Grand potential of free fermions on the NbO net at T = 1/2

The infinite NbO net has sites A, B and C in each cell (r₁,r₂,r₃). The bonds are A–B, A–B(−1,−1,0), A–C, A–C(−1,0,−1), B–C(0,1,0), B–C(0,0,−1) and their translates, where a bare letter means cell 0. Spinless fermions hop with the one-particle matrix h, whose elements are −1 on every bond, with site energies 1 measured from the chemical potential. With Boltzmann's constant 1, bound W = 1/2 − T ln 2 − Ω, where Ω is the grand potential per site.

Bounds are rounded outwards (lower ones down, upper ones up), and the gaps between them come from the printed numbers.

Over h's eigenvalues ε, Ω = ⟨ε⟩/2 − T⟨ln 2cosh(ε/2T)⟩. So W is the mean of g(x) = (1/2) ln cosh(√x) over the spectrum of x = h². As a sum of T ln(1 + x/ν²) over Matsubara frequencies ν, g has derivatives of alternating sign. The largest absolute row sum of h is 5, so x ≤ 25.

Summing the squares in a row of hᵏ gives the diagonal of h²ᵏ.
h²: 5×1² = 5; h⁴: 5² + 4×2² + 12×1² = 53; h⁶: 13² + 4×10² + 12×3² + 8×2² + 20×1² = 729; h⁸: 53² + 4×32² + 8×18² + 4×16² + 8×8² + 22×4² + 16×3² + 4×2² + 28×1² = 11573.

For k = 0, 1, …, the moments mₖ = ⟨xᵏ⟩ begin 1, 5, 53, 729, 11573, 202225, 3779273, 74094389. The means of (25 − x)xᵏ begin 20, 72, 596, 6652, 87100, 1276352.

A Gauss, Radau or Lobatto rule replaces the spectrum by a few weighted nodes with the same moments up to order K, fixing none, one or both ends of x's range as nodes. The others are the roots of a polynomial that is orthogonal under the weight which vanishes at those ends. The rule integrates a Hermite interpolant of g, whose remainder has one sign, so rules with a node at 0 give lower bounds and the others upper bounds.
K = 1: Lobatto gives (4/5) g(0) + (1/5) g(25), so W ≥ 0.430.
   Gauss gives g(5), so W ≤ 0.778.
K = 2: Radau gives (28/53) g(0) + (25/53) g(53/5), so W ≥ 0.604.
   Radau gives (100/107) g(18/5) + (7/107) g(25) ≈ 0.573 + 0.141, so W ≤ 0.714.
K = 3: Lobatto gives 0.4521 g(0) + 0.5201 g(149/18) + (209/7525) g(25) ≈ 0 + 0.5688 + 0.0598, so W ≥ 0.628.
   Gauss, from the roots of 7x² − 116x + 209, gives 0.7638 g((58 − √1901)/7) + 0.23624 g((58 + √1901)/7) ≈ 0.3041 + 0.3682, so W ≤ 0.673.
K = 4: Radau, from the roots of x² − 23x + 98, gives (18/49) g(0) + 0.51074 g((23 − √137)/2) + 0.1219 g((23 + √137)/2) ≈ 0 + 0.4321 + 0.2117, so W ≥ 0.643.
   Radau, from the roots of 421x² − 5633x + 7733, gives 0.6830 g(1.553) + 0.3025 g(11.83) + 0.01447 g(25) ≈ 0.2160 + 0.4155 + 0.0312, so W ≤ 0.663.
K = 5: Lobatto, from the roots of 7733x² − 144163x + 478906, gives 0.3180 g(0) + 0.4866343 g(4.325668) + 0.18620703 g(14.316903) + 0.009162953 g(25) ≈ 0 + 0.3411718 + 0.2877958 + 0.0197320, so W ≥ 0.6486.
   Gauss, from the roots of 209x³ − 6263x² + 44610x − 43472, gives 0.601145 g(1.15437) + 0.3371 g(9.176) + 0.061764 g(19.636) ≈ 0.14775 + 0.39413 + 0.11544, so W ≤ 0.6574.
K = 6: Radau, from the roots of 391248x³ − 13702667x² + 129011533x − 275256022, gives 0.2587 g(0) + 0.4517 g(3.017) + 0.24892 g(11.216) + 0.04066 g(20.79) ≈ 0 + 0.2426 + 0.3307 + 0.0786, so W ≥ 0.6519.
   Radau, from the roots of 951813x³ − 24537452x² + 149839423x − 124778857, gives 0.55916 g(0.98581) + 0.337103 g(7.84711) + 0.098102 g(16.947) + 0.005639 g(25) ≈ 0.11976 + 0.35595 + 0.16794 + 0.01214, so W ≤ 0.6558.

Gaps are relative to the last row's midpoint, W ≈ 0.654, and some odd K are skipped.
K | W ≥ | W ≤ | gap/W
6 | 0.6519 | 0.6558 | 0.60%
7 | 0.6530 | 0.6549 | 0.29%
8 | 0.65358 | 0.65446 | 0.13%
10 | 0.65391 | 0.65413 | 0.034%
12 | 0.653990 | 0.654043 | 0.0081%
14 | 0.654008 | 0.654022 | 0.0021%
These rules and 14 exact moments took 0.4 s. The high-temperature series begins 5/4 − 53/24 + 81/10 − 196741/5040 ≈ −31.89, with growing terms. Over a range of T, K = 8 gives:
T | W ≥ | W ≤
2 | 0.284131 | 0.284132
1 | 0.470304 | 0.470312
1/2 | 0.65358 | 0.65446
1/4 | 0.7812 | 0.7902
1/8 | 0.850 | 0.873

The derivatives of ½√x tanh(√x/2T) and of √x alternate too. At K = 14, the first gives the energy −0.38711 ≤ ⟨H − μN⟩ ≤ −0.38698 per site, hence for the entropy s = (⟨H − μN⟩ − Ω)/T, 0.22694 ≤ s ≤ 0.22724. The second gives −0.453 ≤ Ω ≤ −0.438 at T = 0.